Ternary alloy on the lattice of corner-sharing octahedra: how to share the energy among clusters

The infinite lattice of corner-sharing octahedra consists of the integer points (x, y, z) with exactly one odd coordinate, with metric R² = x² + y² + z². Each site holds an atom X, Y or Z. An X or Y has the energy −μ, and a pair of them has V, labelled by its symmetry class and species. Z has no energy.

class | R² | example | pairs per site
1 | 2 | (1,0,0) to (0,1,0) | 4
2 | 4 | (0,1,0) to (2,1,0), ends share 2 class-1 neighbours | 2

Bound the ground-state energy per site, E₀, for (V₁_XX, V₁_YY, V₁_XY, V₂_XX, V₂_YY, V₂_XY, μ_X, μ_Y) = (3, 3, −3, 3, 2, 3, 7, 2), (8, 7, −2, 2, 3, 5, 11, 25) and (6, 1, 2, 1, −1, 6, 23, 9).

With θ and P the fractions of sites and of ordered pairs that hold those species, the energy per site is E = 4V₁_XX P₁_XX + 4V₁_YY P₁_YY + 8V₁_XY P₁_XY + 2V₂_XX P₂_XX + 2V₂_YY P₂_YY + 4V₂_XY P₂_XY − μ_X θ_X − μ_Y θ_Y. If a cluster's energy ε averages to E over its symmetry images, then E₀ ≥ min ε. Equal shares divide each coefficient by the number of such terms in the cluster. Optimized shares, from a linear program, move weight between terms that are congruent under the lattice's symmetries. Consistent marginals also allow differences of congruent products that are not in H, which average to zero too. Every bound is checked exactly on all states. The clusters need not be nested, and a site's letter also stands for its value.

sites | cluster | terms in θ_X, θ_Y, P₁_XX, P₁_YY, P₁_XY, P₂_XX, P₂_YY, P₂_XY | states up to symmetry
4 | a (1,0,0), b (0,1,0), c (2,1,0), d (1,2,0) | 4, 4, 4, 4, 8, 2, 2, 4 | 21
6 | a (0,0,−1), b (1,0,0), c (0,1,0), d (2,1,0), e (1,2,0), f (0,0,1) | 6, 6, 8, 8, 16, 2, 2, 4 | 270
8 | a (0,1,0), b (2,1,0), c (0,0,1), d (2,0,1), e (0,2,1), f (2,2,1), g (0,1,2), k (2,1,2) | 8, 8, 8, 8, 16, 8, 8, 16 | 549

The 4-site cluster can be checked by hand. The table below lists its states up to symmetry, with their sums of the terms in θ_X, θ_Y, P₁_XX, P₁_YY, P₁_XY, P₂_XX, P₂_YY, P₂_XY, and their energies.
For (3, 3, −3, 3, 2, 3, 7, 2), equal shares for (θ_X, θ_Y, P₁_XX, P₁_YY, P₁_XY, P₂_XX, P₂_YY, P₂_XY) are (−7/4, −1/2, 3, 3, −3, 3, 2, 3), which gives ε₁ ≥ −23/2.
For (8, 7, −2, 2, 3, 5, 11, 25), equal shares are (−11/4, −25/4, 8, 7, −2, 2, 3, 5), which gives ε₂ ≥ −21.
For (6, 1, 2, 1, −1, 6, 23, 9), equal shares are (−23/4, −9/4, 6, 1, 2, 1, −1, 6), which gives ε₃ ≥ −21/2.

abcd | sums of its terms | 4ε₁ | 4ε₂ | 4ε₃
ZZZZ | 0, 0, 0, 0, 0, 0, 0, 0 | 0 | 0 | 0
ZZZX | 1, 0, 0, 0, 0, 0, 0, 0 | −7 | −11 | −23
ZZZY | 0, 1, 0, 0, 0, 0, 0, 0 | −2 | −25 | −9
ZZXX | 2, 0, 1, 0, 0, 0, 0, 0 | −2 | 10 | −22
ZZXY | 1, 1, 0, 0, 1, 0, 0, 0 | −21 | −44 | −24
ZZYY | 0, 2, 0, 1, 0, 0, 0, 0 | 8 | −22 | −14
ZXXZ | 2, 0, 0, 0, 0, 1, 0, 0 | −2 | −14 | −42
ZXXX | 3, 0, 2, 0, 0, 1, 0, 0 | 15 | 39 | −17
ZXXY | 2, 1, 0, 0, 2, 1, 0, 0 | −28 | −55 | −35
ZXYZ | 1, 1, 0, 0, 0, 0, 0, 1 | 3 | −16 | −8
ZXYX | 2, 1, 1, 0, 1, 0, 0, 1 | −4 | −3 | 1
ZXYY | 1, 2, 0, 1, 1, 0, 0, 1 | 1 | −21 | −5
ZYYZ | 0, 2, 0, 0, 0, 0, 1, 0 | 4 | −38 | −22
ZYYX | 1, 2, 0, 0, 2, 0, 1, 0 | −27 | −65 | −29
ZYYY | 0, 3, 0, 2, 0, 0, 1, 0 | 26 | −7 | −23
XXXX | 4, 0, 4, 0, 0, 2, 0, 0 | 44 | 100 | 12
XXXY | 3, 1, 2, 0, 2, 1, 0, 1 | 1 | 18 | 14
XXYY | 2, 2, 1, 1, 2, 0, 0, 2 | 6 | 12 | 28
XYYX | 2, 2, 0, 0, 4, 1, 1, 0 | −46 | −84 | −32
XYYY | 1, 3, 0, 2, 2, 0, 1, 1 | 7 | −14 | −6
YYYY | 0, 4, 0, 4, 0, 0, 2, 0 | 56 | 36 | −28

For (3, 3, −3, 3, 2, 3, 7, 2), take species Y at (1,2,0), (3,2,0), (0,0,1), (2,1,2), (2,3,2), (0,0,3); species X at (0,1,0), (0,3,0), (2,2,1), (1,0,2), (3,0,2), (2,2,3); otherwise species Z, with periods (4,0,0), (0,4,0), (0,0,4) (24-site cell). Its moments (θ_X, θ_Y, P₁_XX, P₁_YY, P₁_XY, P₂_XX, P₂_YY, P₂_XY) are (1/4, 1/4, 0, 0, 1/8, 0, 0, 0), so E₀ ≤ −21/4. The table gives a lowest state of each cluster under equal shares, and its lower bounds. Gaps, in brackets, are relative to the ordering energy (a uniformly random configuration’s energy minus this one’s), −5/9 + 21/4 = 169/36. Consistent marginals gain nothing over optimized shares on these clusters. An entry “same” repeats the bound to its left.

sites | lowest state | equal | optimized
4 | XYYX | −23/2 (133%) | same
6 | XZYZXX | −25/3 (66%) | −21/4
8 | XXYYYYXX | −23/2 (133%) | same

So E₀ = −21/4. On 6 sites equal shares pick XZYZXX, which, averaged over the cluster's symmetries, gives ⟨dˣ⟩ = 1/2 but ⟨aˣ⟩ = 1 (aˣ is 1 if a holds X, and otherwise 0), although these are congruent.

For (8, 7, −2, 2, 3, 5, 11, 25), take species Y where 2x + z ≡ 0 mod 4; species X for 1, 3; otherwise species Z (6-site cell). Its moments are (1/3, 1/3, 0, 0, 1/6, 1/3, 1/6, 0), so E₀ ≤ −37/3. Gaps, in brackets, are relative to the ordering energy, −34/9 + 37/3 = 77/9. Consistent marginals gain nothing over optimized shares on these clusters.

sites | lowest state | equal | optimized
4 | XYYX | −21 (101%) | same
6 | YZXXYY | −109/6 (68%) | −151/12 (2.9%)
8 | XXYYYYXX | −21 (101%) | same

So −151/12 ≤ E₀ ≤ −37/3. On 6 sites equal shares pick YZXXYY, which gives ⟨bʸcˣ⟩ = 0 but ⟨dʸeˣ⟩ = 1/2.

For (6, 1, 2, 1, −1, 6, 23, 9), take species Y where 2x + z ≡ 1, 3 mod 4; species X for 0; otherwise species Z (6-site cell). Its moments are (1/3, 1/3, 0, 0, 1/6, 1/6, 1/3, 0), so E₀ ≤ −25/3. Gaps, in brackets, are relative to the ordering energy, −28/9 + 25/3 = 47/9. Consistent marginals gain nothing over optimized shares on these clusters.

sites | lowest state | equal | optimized
4 | ZXXZ | −21/2 (41%) | same
6 | XZZXXX | −37/3 (77%) | −25/3
8 | ZXXZXZZX | −11 (51%) | −21/2 (41%)

So E₀ = −25/3. On 6 sites equal shares pick XZZXXX, which gives ⟨bˣ⟩ = 0 but ⟨aˣ⟩ = 1.

The linear programs for the two largest clusters took 0.1 s on 6 sites and 0.2 s on 8 sites.